Two equal rooms joined by one door

The hard box 0 < x < 16, 0 < y < 12 has a thin hard wall at x = 8, open for 2 < y < 5. Bound the lowest levels of the continuum −∇².

Bounds, including those on the lowest level's shift, are rounded outwards (lower ones down, upper ones up). Gaps and the shift come from the printed numbers.

Without the wall, the first levels are 25π²/2304 = 0.1071 and 13π²/576 = 0.222751. With the door shut, the first is 13π²/576 = 0.222751. At energy E, the mode sin qy with q = mπ/12 has κ = √(q² − E), and with unit value at the wall and zero at both ends, its slope drops there by D = 2κ coth 8κ.

Weinstein's method lowers the levels by relaxing ψ = 0 on the wall to the single condition ∫gψ dy = 0. Take g = 1 on (0, 1.75), 7 on (1.75, 2), 12 on (5, 5.25) and 2 on (5.25, 12), so that G = ∫g sin qy dy = [1 + 6 cos(7q/4) − 7 cos(2q) + 12 cos(5q) − 10 cos(21q/4) − 2 cos(12q)]/q. At E = 0.198:

m | κ | D | G | G²/D ≤
1 | 0.359807i | −2.6713 | 13.2696 | −65.91
2 | 0.27596 | 0.5654 | −3.8215 | 25.83
3 | 0.6472 | 1.294 | 1.580 | 1.93
4 | 0.9480 | 1.896 | −0.118 | 0.01
5 | 1.231 | 2.462 | 6.404 | 16.66
6 | 1.5065 | 3.013 | 2.727 | 2.47
7 | 1.778 | 3.556 | 0.705 | 0.14
8 | 2.0466 | 4.093 | −4.152 | 4.22
9 | 2.314 | 4.628 | −0.703 | 0.11
10 | 2.580 | 5.160 | 0.490 | 0.05

The later terms add at most 13.77, for a total of at most −0.72. A negative total means that the constraint removes the one level below E, so λ₁ ≥ 0.198. From above, let ψ solve −∇²ψ = Eψ in each room. Across the door it is piecewise linear, with 0 at the ends and 4 at 2.5, 6 at 3.5 and 5 at 4.5. Its transform is F = [−8 sin(2q) + 6 sin(5q/2) + 3 sin(7q/2) + 9 sin(9q/2) − 10 sin(5q)]/q². At E = 0.208:

m | κ | D | F | F²D ≤
1 | 0.373445i | −4.8105 | 10.0423 | −485.1
2 | 0.2572 | 0.5315 | 11.414 | 69.3
3 | 0.6394 | 1.279 | 3.758 | 18.1
4 | 0.9427 | 1.885 | −5.260 | 52.2
5 | 1.227 | 2.454 | −8.048 | 159.0
6 | 1.503 | 3.006 | −4.053 | 49.4
7 | 1.775 | 3.550 | 1.242 | 5.5
8 | 2.044 | 4.088 | 2.961 | 35.9
9 | 2.3116 | 4.623 | 1.303 | 7.9
10 | 2.578 | 5.156 | −0.307 | 0.5

The later terms add at most 81.0, for a total of at most −6.3. This has the sign of ∫|∇ψ|² − Eψ², so λ₁ ≤ 0.208. With several functions of each kind the sums become matrices, whose negative eigenvalues count the levels. The first row below starts afresh, with a constant g on each piece of wall and a single hat function in each door, and later rows subdivide these, most finely near the wall's tips. Levels that the first row already fixes to within 0.05% are left out.

functions g, ψ | λ₁ | λ₃ | λ₅ | λ₁'s gap/shift | time
2, 1 | 0.185 to 0.212 | 0.362 to 0.411 | 0.541 to 0.627 | 165% | 90 ms
8, 5 | 0.2050 to 0.2072 | 0.3978 to 0.4044 | 0.6001 to 0.6083 | 13% | 0.1 s
15, 11 | 0.20614 to 0.20660 | 0.4025 to 0.4036 | 0.6038 to 0.6058 | 2.8% | 0.2 s
30, 23 | 0.206370 to 0.206413 | 0.4031 to 0.4033 | 0.6047 to 0.6050 | 0.26% | 0.2 s

The shift of λ₁ from the shut room is 0.01633 to 0.01639, and the table divides by the first. This shift is also the splitting from the lowest odd state, since that ignores the door.